Is Seidl's plan optimal for four electrons with a softened Coulomb repulsion?

On a continuous line, the unit cells from x = 0 to 11 have constant densities ρ = A 0.2, B 0.2, C 0.4, D 0.5, E 0.5, F 0.5, G 0.5, H 0.4, J 0.4, K 0.2, L 0.2. Pairs at distance d repel with w = 1/√(d² + 9). V is the least mean repulsion of any plan, a joint distribution of the 4 positions with density ρ.

Bounds on V are rounded outwards (lower ones down, upper ones up), and percentages come from the printed numbers. Numbers after “at least” are rounded down, and those after “within” up, as is the constant κ.

With ∫xρ = 21.8 and ∫x²ρ ≈ 147.33, the mean d² of a pair is at most (2/3)(147.33 − 475.24/4) ≈ 19.0, which would need a fixed centre of mass. As w is falling and convex in d², V ≥ 1.133.

The running totals of ρ are 0.2, 0.4, 0.8, 1.3, 1.8, 2.3, 2.8, 3.2, 3.6, 3.8, 4. Seidl's plan puts particles where they reach t, t + 1, t + 2 and t + 3, for t uniform in (0, 1), moving linearly through
t | positions | repulsion, at the unrounded positions
0 | 0, 3.4, 5.4, 7.5 | 1.253
0.2 | 1, 3.8, 5.8, 8 | 1.292
0.3 | 1.5, 4, 6, 8.25 | 1.313
0.4 | 2, 4.2, 6.2, 8.5 | 1.335
0.6 | 2.5, 4.6, 6.6, 9 | 1.335
0.8 | 3, 5, 7, 10 | 1.293
1 | 3.4, 5.4, 7.5, 11 | 1.244
Integrating over t gives V ≤ 1.300329. The plan would be optimal if w were convex in d, but w is concave below d ≈ 2.12. The tangent at d = 3.82 stays under w down to 0, and using it on that stretch makes w convex and gives V ≥ 1.275606. The two differ because neighbours come within 2.00.

A plan on cell centres becomes a continuous one, with the same distances, when all particles slide together across their cells. This one gives V ≤ 1.3060:
probability | cells | d | repulsion, rounded
0.1 | ADFJ | 3, 5, 8, 2, 5, 3 | 0.2357 + 0.1715 + 0.1170 + 0.2774 + 0.1715 + 0.2357 = 1.2088
0.1 | AEFJ | 4, 5, 8, 1, 4, 3 | 0.2000 + 0.1715 + 0.1170 + 0.3162 + 0.2000 + 0.2357 = 1.2404
0.2 | BEGJ | 3, 5, 7, 2, 4, 2 | 0.2357 + 0.1715 + 0.1313 + 0.2774 + 0.2000 + 0.2774 = 1.2933
0.1 | CEGK | 2, 4, 7, 2, 5, 3 | 0.2774 + 0.2000 + 0.1313 + 0.2774 + 0.1715 + 0.2357 = 1.2933
0.1 | CEGL | 2, 4, 8, 2, 6, 4 | 0.2774 + 0.2000 + 0.1170 + 0.2774 + 0.1491 + 0.2000 = 1.2209
0.1 | CFFK | 3, 3, 7, 0, 4, 4 | 0.2357 + 0.2357 + 0.1313 + 0.3333 + 0.2000 + 0.2000 = 1.3360
0.1 | CFGL | 3, 4, 8, 1, 5, 4 | 0.2357 + 0.2000 + 0.1170 + 0.3162 + 0.1715 + 0.2000 = 1.2404
0.2 | DDHH | 0, 4, 4, 4, 4, 0 | 0.3333 + 0.2000 + 0.2000 + 0.2000 + 0.2000 + 0.3333 = 1.4666

For a lower bound, take any plan and round each coordinate up or down at random, independently and without bias, to a mesh of spacing h. That adds a variance of h²/6 on average, so if w″ ≤ κ the repulsion rises by at most κh²/6 for each pair, or κh² in all. Here w″ peaks at d² = 13.5, and κ = 0.0075 suffices. Whatever the plan, each cell's weight goes equally to its ends, giving node occupations m. So for any potential u on the nodes, the rounded plan costs at least the mesh bound, Σmu + min(repulsion − Σu), minimized over all their configurations. For h = 1, with an optimal u rounded:
x = 0, 1, 2, 3, 4, 5, 6, 7, 8, 9, 10, 11: m = 0.1, 0.2, 0.3, 0.45, 0.5, 0.5, 0.5, 0.45, 0.4, 0.3, 0.2, 0.1; u = 0.0171, 0.0895, 0.1752, 0.2608, 0.3038, 0.3295, 0.3124, 0.2834, 0.2404, 0.1548, 0.0724, 0
Rounded down, Σmu is 0.94699 and the minimum is 0.34700, with particles at 2, 4, 6 and 9.

Finer meshes, with upper bounds from sliding plans across cells of side h (the best of which stands for V in gap/V), give
h | nodes | mesh bound | κh², rounded up | V ≥ | V ≤ | gap/V | time
1 | 12 | 1.2939 | 0.0075 | 1.2864 | 1.3060 | 1.5% | 0.03 s
1/2 | 23 | 1.2977 | 0.0019 | 1.2958 | 1.3004 | 0.35% | 0.05 s
1/4 | 45 | 1.29831 | 0.00047 | 1.29784 | 1.29889 | 0.081% | 0.3 s
1/8 | 89 | 1.298470 | 0.000118 | 1.298352 | 1.298608 | 0.020% | 2 s

In the finest mesh plan, particles can coincide, and the centre of mass has variance 0.40, against 0.60 in Seidl's. A particle's mean distance to its nearest neighbour, by its cell, is (uncertified)
cell | A | B | C | D | E | F | G | H | J | K | L
Seidl's plan | 3.10 | 2.50 | 2.10 | 2.00 | 2.00 | 2.00 | 2.00 | 2.10 | 2.30 | 2.70 | 3.25
mesh plan | 3.35 | 2.97 | 2.28 | 1.12 | 1.97 | 1.26 | 1.99 | 1.17 | 2.46 | 3.09 | 3.49

The best of these bounds are 1.298352 ≤ V ≤ 1.298608, so Seidl's plan is too high by at least 0.13%. Changing the range in w = 1/√(d² + s), and taking the better of the mesh h = 1/8 and the bounds from Seidl's plan:
s | V ≥ | V ≤ | Seidl's plan | which is
1 | 1.8000 | 1.8001 | 1.8001 | optimal, as the tangent at d = 1.28 leaves w unchanged at all its distances
4 | 1.53998 | 1.54032 | 1.54032 | within 0.023%, but not proved optimal
25 | 0.95452 | 0.95463 | 0.96044 | too high by at least 0.60%
81 | 0.606854 | 0.606884 | 0.609868 | too high by at least 0.49%